A one-dimensional complex A₅B with contact forces

The real line holds five bosons A of mass 1 and charge −1 and one particle B of mass 4 and charge 1. H = Σpᵢ²/2mᵢ + Σgᵢⱼδ(xᵢ − xⱼ) over 15 pairs (ħ = 1), with the charges' products g(AA) = 1 and g(AB) = −1. Is A₅B stable, and where is the bottom E of its spectrum?

Decimal bounds are rounded outwards (lower ones down, upper ones up). Percentages come from the printed bounds.

A pair of reduced mass μ has the cusp exp(−κ|x|), with κ = −μg: κ(AA) = −1 × 1/2 = −1/2 and κ(AB) = 1 × 4/5 = 4/5. So AB is bound at −½ × 4/5 × 1 = −2/5.

Hall–Post: the internal kinetic energy is the sum of the pairs' relative ones with weights (mᵢ + mⱼ)/9, and each weight divides that pair's energy. Dropping the AA repulsion leaves E ≥ −5 × (2/5)/(5/9) = −18/5 = −3.6000.

Barta: E is at least the least Hψ/ψ of any positive ψ. The product ψ of the 15 cusps cancels every δ, and decays in each gap at the rate a = Σκ of the pairs spanning it. With vᵢ = −∂ᵢ ln ψ/mᵢ, the three orderings up to reflection have
ordering | a | v | Hψ/ψ = −Σ½mv²
AAAAAB | −6/5, −7/5, −3/5, 6/5, 4 | 6/5, 1/5, −4/5, −9/5, −14/5, 1 | −18/25 − 1/50 − 8/25 − 81/50 − 98/25 − 2 = −43/5
AAAABA | −6/5, −7/5, −3/5, 6/5, −6/5 | 6/5, 1/5, −4/5, −9/5, 3/5, −6/5 | −18/25 − 1/50 − 8/25 − 81/50 − 18/25 − 18/25 = −103/25
AAABAA | −6/5, −7/5, −3/5, −7/5, −6/5 | 6/5, 1/5, −4/5, 1/5, −1/5, −6/5 | −18/25 − 1/50 − 8/25 − 2/25 − 1/50 − 18/25 = −47/25
The least value, in AAAAAB, proves E ≥ −43/5 = −8.6000. The rate between A₂ and A₃B is −7/5, so ψ is not normalizable and is no trial state.

The v need not be a gradient. Squaring ∂ᵢ + mᵢvᵢ proves E ≥ −max Σ½mv² whenever the separation speeds of two neighbours, before and after their exchange, add up to at least −2g: −2 for AA and 2 for AB. The optimum rounds to this, with v reversed and negated in mirror images.
ordering | v | Σ½mv²
AAAAAB | 0, 0, 0, −0.12, −1.12, 0.31 | 0.8266
AAAABA | 0, 0, −0.07, −1.07, 0.11, 0.68 | 0.8303
AAABAA | 0, 0, −0.97, 0.03, 0.85, 0 | 0.8335
In AAABAA, for instance, AA has 2 × 0 = 0, AA has 2 × (−0.97) = −1.94, AB has 1 + 1 = 2 with AABAAA, BA has 0.82 + 1.18 = 2 with AAAABA and AA has 2 × (−0.85) = −1.7. Hence E ≥ −0.8335.

For an upper bound, let the rate in a gap depend freely on the two groups that it separates: a = 0.01 for A–A₄B, 3.1 for B–A₅, 0.21 for A₂–A₃B, 1.9 for AB–A₄ and 0.94 for A₃–A₂B.
ordering | probability | v | Σ½mv² | contacts Σga
AAAAAB | 0.0003 | −0.01, −0.2, −0.73, −0.96, −1.2, 0.775 | 2.669 | 0.01 + 0.21 + 0.94 + 1.9 − 3.1 = −0.04
AAAABA | 0.0995 | −0.01, −0.2, −0.73, −0.96, 0.4725, 0.01 | 1.194 | 0.01 + 0.21 + 0.94 − 1.9 − 0.01 = −0.75
AAABAA | 0.9002 | −0.01, −0.2, −0.73, 0.1825, 0.2, 0.01 | 0.3732 | 0.01 + 0.21 − 0.94 − 0.21 + 0.01 = −0.92
The unrounded entries give E ≤ −0.4472, and sums of 3, 8 and 24 such functions, which lack in–out correlation between identical particles, give −0.4563, −0.4615 and −0.4675 (1.2 s).

Against E ≤ −0.4675, relative gaps are 670% for Hall–Post, 1740% for Barta and 78% for the unrounded v, whose bound is −0.8311 (10 ms). Dropping the AA repulsion lowers that to −2.067.

The same bound on the fragments gives thresholds of at least −0.7835 for A + A₄B, at least −0.7130 for A₂ + A₃B, at least −0.6004 for A₃ + A₂B, −2/5 for AB + A₄ and 0 for B + A₅. The upper bound is not below the value for A + A₄B, so stability is left open.